How strongly can an electron–hole liquid bind?

Electrons of charge −1 and principal masses 1, 1 and 5 neutralize holes of charge 1 and principal masses 4, 4 and 12, in three dimensions, with Coulomb forces, in Hartree units. Both are fermions, whose numbers of flavours (spins and valleys, electrons first) are (1, 1), (2, 4), (2, 8), (6, 4) or (8, 2). We bound e, the least energy per hole over all numbers of particles.

The ratios of lower to upper bounds come from the printed numbers, and are rounded up.

Freeze one species, and let the other, with ν flavours and density ρ, move among them. By the Lieb–Thirring inequality its kinetic energy is at least K∫ρ^(5/3), with K = 0.3(6π²/(1.456ν))^(2/3)/m, where the geometric mean mass m is 1.71 for electrons and 5.769 for holes. Each step is rounded to the safe side.

Baxter's inequality bounds the whole Coulomb energy by −pΣ1/Dᵢ, Dᵢ being a moving particle's distance to the nearest frozen one, and p = 3. Add and subtract μ for each moving particle. Minimizing over ρ, the well (p/r − μ)₊ around each frozen particle costs at most w/√μ, with w = (π²/2)(0.6/K)^(3/2)p³. So e ≥ −μ − w/√μ.

Flavours | (1, 1) | (2, 4) | (2, 8) | (6, 4) | (8, 2)
electrons move: K | 2.074 | 1.307 | 1.307 | 0.6283 | 0.5187
w | 20.74 | 41.45 | 41.45 | 124.4 | 165.8
best μ | 4.76 | 7.55 | 7.55 | 15.7 | 19.0
e ≥ | −14.3 | −22.7 | −22.7 | −47.1 | −57.1
holes move: K | 0.6150 | 0.2440 | 0.1537 | 0.2440 | 0.3874
w | 128.4 | 513.8 | 1028 | 513.8 | 256.9
best μ | 16.0 | 40.4 | 64.2 | 40.4 | 25.5
e ≥ | −48.1 | −122 | −193 | −122 | −76.4

Thomas–Fermi theory keeps the screening. By Teller's theorem its molecules lie above their separate atoms. For an atom of charge z, any screened potential zχ(br)/r with χ(0) = 1 gives E ≥ −1.6π(0.6/K)^(3/2)z^(5/2)I/√b − z²bJ/2, with I = ∫χ^(5/2)dy/√y and J = ∫χ′²dy. The best b turns that into −cz^(7/3)/K.

χ(y) | I, a Beta function | J | c ≤
(1 − y)⁵, cut at 1 | B(1/2, 27/2) = 0.4869 | 25/9 | 2.298
(1 − y)⁶, cut at 1 | B(1/2, 16) = 0.4466 | 36/11 | 2.291
(1 + y)^(−1) | B(1/2, 2) = 1.3333 | 1/3 | 2.219
(1 + y)^(−5) | B(1/2, 12) = 0.5170 | 25/11 | 2.237

By the Lieb–Oxford inequality, exchange and correlation gain at most 1.64∫ρ^(4/3). A share x of the kinetic energy caps that at 1.64²/(4xK) for each moving particle. So e ≥ −a/(1 − x) − s/x, which at best is −(√a + √s)², with the atoms' a = 2.219/K and s = 0.6724/K. Finally, split H = (T₁ + θV) + (T₂ + (1 − θ)V) to use both kinetic energies. Bounds −A and −B go with the coupling's square, so e ≥ −θ²A − (1 − θ)²B, or −AB/(A + B) at best.

Flavours | (1, 1) | (2, 4) | (2, 8) | (6, 4) | (8, 2)
electrons move: a | 1.070 | 1.698 | 1.698 | 3.532 | 4.279
s | 0.3243 | 0.5145 | 0.5145 | 1.071 | 1.297
e ≥ | −2.58 | −4.09 | −4.09 | −8.50 | −10.3
holes move: a | 3.609 | 9.095 | 14.44 | 9.095 | 5.728
s | 1.094 | 2.756 | 4.375 | 2.756 | 1.736
e ≥ | −8.68 | −21.9 | −34.8 | −21.9 | −13.8
electrons' θ, by Teller | 0.77 | 0.84 | 0.89 | 0.72 | 0.57
e ≥, both, by Baxter | −11.1 | −19.2 | −20.4 | −34.0 | −32.7
e ≥, both, by Teller | −1.99 | −3.45 | −3.66 | −6.13 | −5.90

From above, distant excitons with a spherical 1s orbital and the direction-averaged reduced mass 180/167 give e ≤ −0.5389. Fermi seas at hole density n give tn^(2/3) − un^(1/3), or −u²/(4t) at best.

Flavours | (1, 1) | (2, 4) | (2, 8) | (6, 4) | (8, 2)
t, kinetic | 3.456 | 1.993 | 1.877 | 1.121 | 1.165
u, exchange | 1.787 | 1.270 | 1.152 | 1.055 | 1.159
e ≤, seas | −0.231 | −0.202 | −0.176 | −0.248 | −0.288
best lower/best upper | 3.70 | 6.41 | 6.80 | 11.4 | 11.0

So the matter is stable, and its binding is known to within a factor that runs from 3.70 to 11.4.